Bounds on ground-state correlations in the Hubbard model on the diamond chain at n = 1/2

Spin-½ electrons move on an infinite one-dimensional lattice with sites A, B and C in each cell. Each cell's bonds, with the far end's cell offset in brackets, are A–B, A–C, B–A(1), C–A(1). Coordination numbers are 4 for A, and 2 for B and C.

  H = −Σ_bonds t T_ij + Σ_sites U d_i,

with T_ij = Σ_σ (c†_iσ c_jσ + h.c.), n_i = n_i↑ + n_i↓ and d_i = n_i↑ n_i↓. Here t = 1 and U = 4. There are n = 1/2 electrons per site, or 3/2 per cell, and e is the ground-state energy per site. What can be proved about ⟨d(B0)⟩ and ⟨n(A0)⟩ and about other local means, in any ground state averaged over the translations and point symmetries of H? Sites are named by position, so B1 is site B of cell 1.

Bounds and proved ranges are rounded outwards (lower ends down, upper ends up). Percentages and ratios come from the printed numbers.

Averaging also over spin rotations changes none of the means bounded here. The state's expectation values (moments) have the given density, and obey four more kinds of constraint. Minimizing and maximizing a mean over all symmetric moments that do so is a semidefinite program, whose dual certifies the range.

Positivity: ⟨O†O⟩ ≥ 0 for every O on one bond, and for all linear combinations of the following. Operators are taken from windows: those of radius 0 to 4, counted in bonds, around the site A0 hold 1, 5, 7, 11 and 13 sites. The largest supplies c_i; b_i. That of radius 1 supplies S_i; {n_i, n_i²}; c_i c_i; c†_i c_j; c_i c_j; ñ_i c_j; S_i c_j; c†_i c_j c_j; S_i S_j; c†_i c_j c_k. Here a pair i, j is a bond; a triple i, j, k is any three connected sites; ñ_i = n_i − 1; b_iσ = (2n_i,−σ − 1)c_iσ; S is the spin. Adjoints and all spin components are included. Positivity is also imposed for all O on the sites A0 B0 C0 A1. These involve 716 moments and give e ≥ −0.9560.

Energy: a ground state lies below every trial state. Uncorrelated sites, filled at random so as to minimize just the on-site terms, have energy 0. A Hartree–Fock state with no appreciable local spins and about equal densities on equivalent sites gives e ≤ −0.8387. Matrix-product states of bond dimension 16, 40 and 100 give e ≤ −0.9191, −0.9253 and −0.9265. So the moments' energy is held below −0.9265.

Stationarity: ⟨[H, O]⟩ = 0 for every number-conserving O. A search among O of low degree gave 31 independent equations with no new moments, raising the bound to −0.9544. Examples follow. We write P_ij = c†_i↑ c†_i↓ c_j↓ c_j↑ + h.c., X_ij = Σ_σ (c†_iσ c_jσ + h.c.) n_i,−σ, Y_ij = Σ_σ (c†_iσ c_jσ + h.c.)(n_i,−σ − n_j,−σ)², S_ij = ½ c†_i σ c_j + h.c. (σ being the Pauli matrices) and R_kij = c†_k↑ c†_k↓ (c_i↓ c_j↑ + c_j↓ c_i↑) + h.c.
O = Σ_σ c†_iσ c_jσ − h.c., with i = B1, j = A1, gives after merging equivalent terms
  −2⟨n(A1)⟩ + 2⟨n(B1)⟩ − 4⟨X(A1,B1)⟩ + 4⟨X(B1,A1)⟩ + ⟨T(B1,C1)⟩ − ⟨T(A1,A2)⟩ + ⟨T(B0,B1)⟩ + ⟨T(C0,B1)⟩ = 0.
From the best trial state's unrounded means these terms are about −1.277, 0.861, −0.832, 0.405, 0.777, −0.391, 0.228 and 0.228, with sum −0.001. Without stationarity, the moments found at the lowest and highest ⟨d(B0)⟩ make it −0.49 and 0.54.
O = Σ_σ n_i,−σ c†_iσ c_jσ − h.c., with i = B1, j = A1, gives after merging equivalent terms
  4⟨d(B1)⟩ − ⟨n(A1) n(B1)⟩ + 4⟨S(A1)·S(B1)⟩ + 2⟨P(A1,B1)⟩ − 2⟨X(A1,B1)⟩ + 2⟨X(B1,A1)⟩ + 2⟨Y(A1,B1)⟩ + ⟨X(B1,C1)⟩ + ⟨X(B0,B1)⟩ + ⟨X(C0,B1)⟩ − 0.5⟨n(B1) T(A1,A2)⟩ + 2⟨S(B1)·S(A1,A2)⟩ + ⟨R(B1,A1,A2)⟩ = 0.
From the best trial state's unrounded means these terms are about 0.05372, −0.20646, −0.30380, 0.06844, −0.41594, 0.20268, 0.58392, 0.11840, 0.03156, 0.03156, −0.01123, −0.25404 and 0.09996, with sum −0.00123. Without stationarity, the moments found at the lowest and highest ⟨d(B0)⟩ make it −0.53 and 0.52.
O = Σ_σ n_i,−σ c†_iσ c_jσ − h.c., with i = A1, j = B1, gives after merging equivalent terms
  4⟨d(A1)⟩ − ⟨n(A1) n(B1)⟩ + 4⟨S(A1)·S(B1)⟩ + 2⟨P(A1,B1)⟩ + 2⟨X(A1,B1)⟩ − 2⟨X(B1,A1)⟩ + 2⟨Y(A1,B1)⟩ + ⟨X(A1,A2)⟩ − 0.5⟨n(A1) T(B1,C1)⟩ + 2⟨S(A1)·S(B1,C1)⟩ + ⟨R(A1,B1,C1)⟩ − 0.5⟨n(A1) T(B0,B1)⟩ + 2⟨S(A1)·S(B0,B1)⟩ + ⟨R(A1,B0,B1)⟩ − 0.5⟨n(A1) T(C0,B1)⟩ + 2⟨S(A1)·S(C0,B1)⟩ + ⟨R(A1,C0,B1)⟩ = 0.
Without stationarity, the moments found at the lowest and highest ⟨d(B0)⟩ make it −0.03 and −0.04.

Stability: the state is a ground state of H − μN for some chemical potential μ, so ⟨O†[H − μN, O]⟩ ≥ 0. This is imposed for linear combinations of one-site operators from the window of radius 1. Since μ is unknown, they have to conserve N. For Hermitian O it is the sum rule ⟨[O, [H, O]]⟩ ≥ 0:
  O = d(B0) gives 2⟨X(B0,A0)⟩ ≥ 0;
  O = n(B0) gives 2⟨T(A0,B0)⟩ ≥ 0.

The table has the proved ranges as constraints are added, and then as some are weakened again.
constraints | ⟨d(B0)⟩ | ⟨n(A0)⟩ | seconds
single bonds and energy | 0.0000 to 0.1115 | 0.183 to 1.121 | <0.1
positivity and energy | 0.0012 to 0.0338 | 0.498 to 0.804 | 8
+ stationarity | 0.0100 to 0.0221 | 0.599 to 0.701 | 8
+ stability | 0.0100 to 0.0221 | 0.599 to 0.701 | 8
all four, with the mean-field ceiling −0.8387 | 0.0053 to 0.0459 | 0.511 to 0.786 | 9
no energy ceiling | 0.0000 to 0.2980 | 0.000 to 1.137 | 9
no energy ceiling and no stability | 0.0000 to 0.3305 | 0.000 to 1.269 | 8
For ⟨d(B0)⟩, stationarity narrows the range by 63%. With no ceiling it is 25 times as wide, and there stability cuts 10% of the range. For ⟨n(A0)⟩, stationarity narrows the range by 67%. With no ceiling it is 11 times as wide, and there stability cuts 10% of the range.

With all constraints, the proved ranges are these, beside uncertified values.
mean | bonds apart | proved range | best trial state | mean field
⟨n(A0)⟩ | 0 | 0.599 to 0.701 | 0.639 | 0.662
⟨n(B0)⟩ | 0 | 0.399 to 0.451 | 0.431 | 0.419
⟨d(B0)⟩ | 0 | 0.0100 to 0.0221 | 0.0134 | 0.0439
⟨d(A0)⟩ | 0 | 0.044 to 0.071 | 0.055 | 0.110
⟨T(A0,B0)⟩ | 1 | 0.759 to 0.800 | 0.777 | 0.826
⟨T(B0,B1)⟩ | 2 | 0.157 to 0.407 | 0.228 | 0.238
⟨S(A0)·S(B0)⟩ | 1 | −0.104 to −0.051 | −0.076 | −0.064
⟨S(B0)·S(B1)⟩ | 2 | −0.124 to 0.044 | −0.005 | −0.005
⟨S(B0)·S(C0)⟩ | 2 | −0.140 to −0.035 | −0.100 | −0.066
⟨n(A0) n(B0)⟩ | 1 | 0.169 to 0.235 | 0.206 | 0.192
⟨n(B0) n(C0)⟩ | 2 | 0.084 to 0.194 | 0.134 | 0.088
⟨n(B0) n(C1)⟩ | 2 | 0.085 to 0.280 | 0.177 | 0.168
⟨P(A0,B0)⟩ | 1 | 0.022 to 0.050 | 0.034 | 0.085

The sign of the spin correlation is antiferromagnetic for ⟨S(A0)·S(B0)⟩ and ⟨S(B0)·S(C0)⟩, and left open for ⟨S(B0)·S(B1)⟩. The ranges prove, for instance, ⟨n(A0)⟩ > ⟨n(B0)⟩ and ⟨d(A0)⟩ > ⟨d(B0)⟩. They exclude the mean-field value of ⟨d(B0)⟩, ⟨d(A0)⟩, ⟨T(A0,B0)⟩ and ⟨P(A0,B0)⟩. The energy itself is known to 3.0% of the 0.9265 gained over the uncorrelated sites: −0.9544 ≤ e ≤ −0.9265.